Certifying the spin gap of an 11-site piece of the triangular lattice in the Hubbard model

The sites, with one orbital each, lie on a triangular grid:

 1   2   3   4   5   6
   7       8   9      10
            11

The 15 nearest-neighbour bonds are 1–2–3–4–5–6, 8–9, 1–7, 2–7, 3–8, 4–8, 4–9, 5–9, 6–10, 8–11 and 9–11. The Hamiltonian is H = −t Σ hᵢⱼ + U Σ nᵢ↑nᵢ↓, where hᵢⱼ = Σσ (c†ᵢσ cⱼσ + h.c.) hops along a bond. Here t = −1 and U = 4, so energies are in units of |t|.

For 10 electrons in this finite lattice model, E(S) is the lowest energy with total spin S. Which spin lies lowest, and by how much?

Bounds are rounded outwards (lower ones down, upper ones up). Gaps and ratios come from the rounded numbers.

The one-electron levels are −1.9059, −1.8623, −1.5267, −1 (twice), −0.6545, 0.4200, 0.6747, 1.4055, 2.1389 and 3.3104, so 10 free electrons close a shell below a gap of 0.3455. The table has the first four of the six possible spins.

S | multiplets | free electrons | E(S) ≤ (Lanczos vector)
0 | 60,984 | −14.59 | −8.216
1 | 98,010 | −14.24 | −8.099
2 | 45,375 | −12.82 | −7.480
3 | 8,470 | −10.62 | −6.585

The trial states suggest Δ = E(1) − E(0) ≈ 0.117, but a positive lower bound on Δ needs a lower bound on E(1) above −8.216. We minimize ⟨H⟩ over moments for which ⟨A†B⟩ is a positive semidefinite matrix, and verify the dual solution in interval arithmetic. The sector enters as ⟨A†Z⟩ = 0 for Z = Σnᵢ − 10 and the total Sᶻ − S and S⁺, which annihilate a multiplet's top state. Moments are averaged over the symmetry (1↔7). Rung 0 draws A and B from 1, cᵢσ, nᵢ, nᵢ↑nᵢ↓, cᵢ↑cᵢ↓ and the spins Sᵢ, and each later rung adds a family, all together with adjoints, spin-rotated images and i ↔ j.

rung | added | moments | seconds | E(0) ≥ | E(1) ≥ | Δ ≥ | Δ ≤
0 | – | 341 and 625 | 0.3 | −14.396 | −14.228 | −6.012 | 6.297
1 | nᵢ↓cᵢ↑ on the 11 sites | 478 and 899 | 0.5 | −9.919 | −9.664 | −1.448 | 1.820
2 | Sᶻᵢcⱼ↑ + S⁻ᵢcⱼ↓ on the 15 bonds | 1204 and 2436 | 5.8 | −8.840 | −8.711 | −0.495 | 0.741
3 | c†ᵢσ cⱼσ′ and cᵢσ cⱼσ′ on the 15 bonds | 1956 and 4434 | 29 | −8.769 | −8.629 | −0.413 | 0.670

No rung proves Δ > 0: the last leaves 0.530 between the bounds on E(1), which is 4.5 times the expected gap. The differences of each rung's two lower bounds, 0.255, 0.129 and 0.140 from rung 1 on, are only estimates. At rung 1, a rotation-invariant mixture with only ⟨S²⟩ ≥ 2 has 478 moments and gives E(1) ≥ −9.919, a loss of 0.255. Keeping Sᶻ = 1 but dropping the condition on S⁺ gives −9.664, with no loss at these digits.

Some uncertified moments at rung 3, beside the symmetry-averaged trial states', are:

moment | S = 0, optimum | S = 0, trial | S = 1, optimum | S = 1, trial
⟨Sᶻ₁⟩ | 0.000 | 0.000 | 0.222 | 0.355
⟨Sᶻ₂⟩ | 0.000 | 0.000 | 0.078 | 0.022
⟨Sᶻ₃⟩ | 0.000 | 0.000 | 0.027 | 0.078
⟨Sᶻ₄⟩ | 0.000 | 0.000 | 0.065 | 0.083
⟨Sᶻ₅⟩ | 0.000 | 0.000 | 0.060 | 0.039
⟨Sᶻ₆⟩ | 0.000 | 0.000 | −0.005 | −0.020
⟨Sᶻ₈⟩ | 0.000 | 0.000 | 0.076 | 0.026
⟨Sᶻ₉⟩ | 0.000 | 0.000 | 0.068 | −0.041
⟨h₁₂⟩ | −0.623 | −0.399 | −0.724 | −0.847
⟨h₁₇⟩ | −0.912 | −1.306 | −0.679 | −0.340
⟨h₂₃⟩ | −1.104 | −1.261 | −1.016 | −0.984
⟨h₃₄⟩ | −0.725 | −0.620 | −0.769 | −0.782
⟨h₃₈⟩ | −0.762 | −0.656 | −0.796 | −0.825
⟨h₄₅⟩ | −0.756 | −0.716 | −0.774 | −0.782
⟨h₄₈⟩ | −0.672 | −0.834 | −0.601 | −0.646
⟨h₄₉⟩ | −0.555 | −0.416 | −0.588 | −0.473
electrons per orbital at −1.8623 | 1.822 | 1.819 | 1.812 | 1.829
electrons per orbital at −1.5267 | 1.769 | 1.767 | 1.763 | 1.787
electrons per orbital at −1.0000 | 1.414 | 1.544 | 1.302 | 1.298
electrons per orbital at −0.6545 | 0.894 | 0.653 | 1.043 | 1.057

For other values of U the first rungs give these lower bounds on Δ.

U | E(0) ≤ | E(1) ≤ | difference | rung 1 | rung 2
−8 | −44.327 | −39.501 | 4.826 | 2.774 | 3.197
−2 | −20.235 | −19.326 | 0.909 | 0.368 | 0.531
1 | −12.402 | −12.238 | 0.164 | −0.045 | 0.090
2 | −10.641 | −10.555 | 0.086 | −0.588 | −0.154
8 | −5.941 | −5.801 | 0.140 | −2.153 | −0.749
16 | −4.492 | −4.442 | 0.050 | −2.455 | −0.825